Anticommutation bounds for the XYZ model on a sawtooth chain of 3 triangles

With Pauli matrices X, Y, Z on 7 sites, H is the sum of
XᵢXⱼ + 2YᵢYⱼ − 3ZᵢZⱼ on i–j = 1–2, 1–3, 2–3, 3–4, 3–5, 4–5, 5–6, 5–7, 6–7
Bound its lowest eigenvalue E₀.

Bounds, including those on the stars' eigenvalues, are rounded outwards (lower ones down, upper ones up). Percentages come from the printed bounds.

The 27 terms alone give E₀ ≥ −9×1 − 9×2 − 9×3 = −54. If strings P anticommute in pairs, (Σ cP)² = Σ c². Split H into such groups, and add up their minima:
  X₁X₂ + 2Y₁Y₃ − 3Z₂Z₃ ≥ −√14
  2Y₁Y₂ − 3Z₁Z₃ + X₂X₃ ≥ −√14
  −3Z₁Z₂ + X₁X₃ + 2Y₂Y₃ ≥ −√14
  X₃X₄ − 3Z₃Z₅ + 2Y₄Y₅ ≥ −√14
  2Y₃Y₄ + X₃X₅ − 3Z₄Z₅ ≥ −√14
  −3Z₃Z₄ + 2Y₃Y₅ + X₄X₅ ≥ −√14
  X₅X₆ + 2Y₅Y₇ − 3Z₆Z₇ ≥ −√14
  2Y₅Y₆ − 3Z₅Z₇ + X₆X₇ ≥ −√14
  −3Z₅Z₆ + X₅X₇ + 2Y₆Y₇ ≥ −√14
So E₀ ≥ −9×√14 ≥ −33.675.

Or split H into stars, each with half of each of one site's bonds. Their lowest eigenvalues are at least −3.202 for {1,2,4,6,7} and −6.15 for {3,5}, so E₀ ≥ −28.31.

From above, take a stabilizer state with Z₁Z₂ = Z₁Z₃ = Z₃Z₄ = Z₃Z₅ = Z₅Z₆ = Z₅Z₇ = +1. Then Z₂Z₃ = Z₁Z₂·Z₁Z₃ = +1, Z₄Z₅ = Z₃Z₄·Z₃Z₅ = +1 and Z₆Z₇ = Z₅Z₆·Z₅Z₇ = +1. The other 18 terms average 0, as each anticommutes with one of these (X₁X₂ with Z₁Z₃, Y₁Y₂ with Z₁Z₃, X₁X₃ with Z₁Z₂, Y₁Y₃ with Z₁Z₂, X₂X₃ with Z₁Z₂, Y₂Y₃ with Z₁Z₂, X₃X₄ with Z₁Z₃, Y₃Y₄ with Z₁Z₃, …). So E₀ ≤ −9×3 = −27.

Diagonalization certifies −27.35218 ≤ E₀ ≤ −27.35217. Relative to that upper bound, the groups are 23% off, the stars 3.5% and the stabilizer state 1.3%. A moment bound minimizes ⟨H⟩ requiring only ⟨O†O⟩ ≥ 0, for O in the span of 1 and:
  the 21 single Paulis (21 moments after symmetry): E₀ ≥ −40.501, 48% off
  the 27 terms, knowing only which anticommute (Lovász): E₀ ≥ −33.675, 23% off
  the terms, with their true products (75 moments): E₀ ≥ −27.462, 0.40% off
  + all strings on a site or bond (126 moments): E₀ ≥ −27.436, 0.31% off
  + products of touching terms (195 moments, 0.5 s): E₀ ≥ −27.3522, <0.001% off
  + products of any two terms (357 moments, 4 s): E₀ ≥ −27.3522, <0.001% off

Uncertified means of each type of term:
term | Lovász | last relaxation | a ground state
XX | −0.267 | 0.080 | 0.080
YY | −0.534 | −0.076 | −0.076
ZZ | 0.802 | 0.989 | 0.989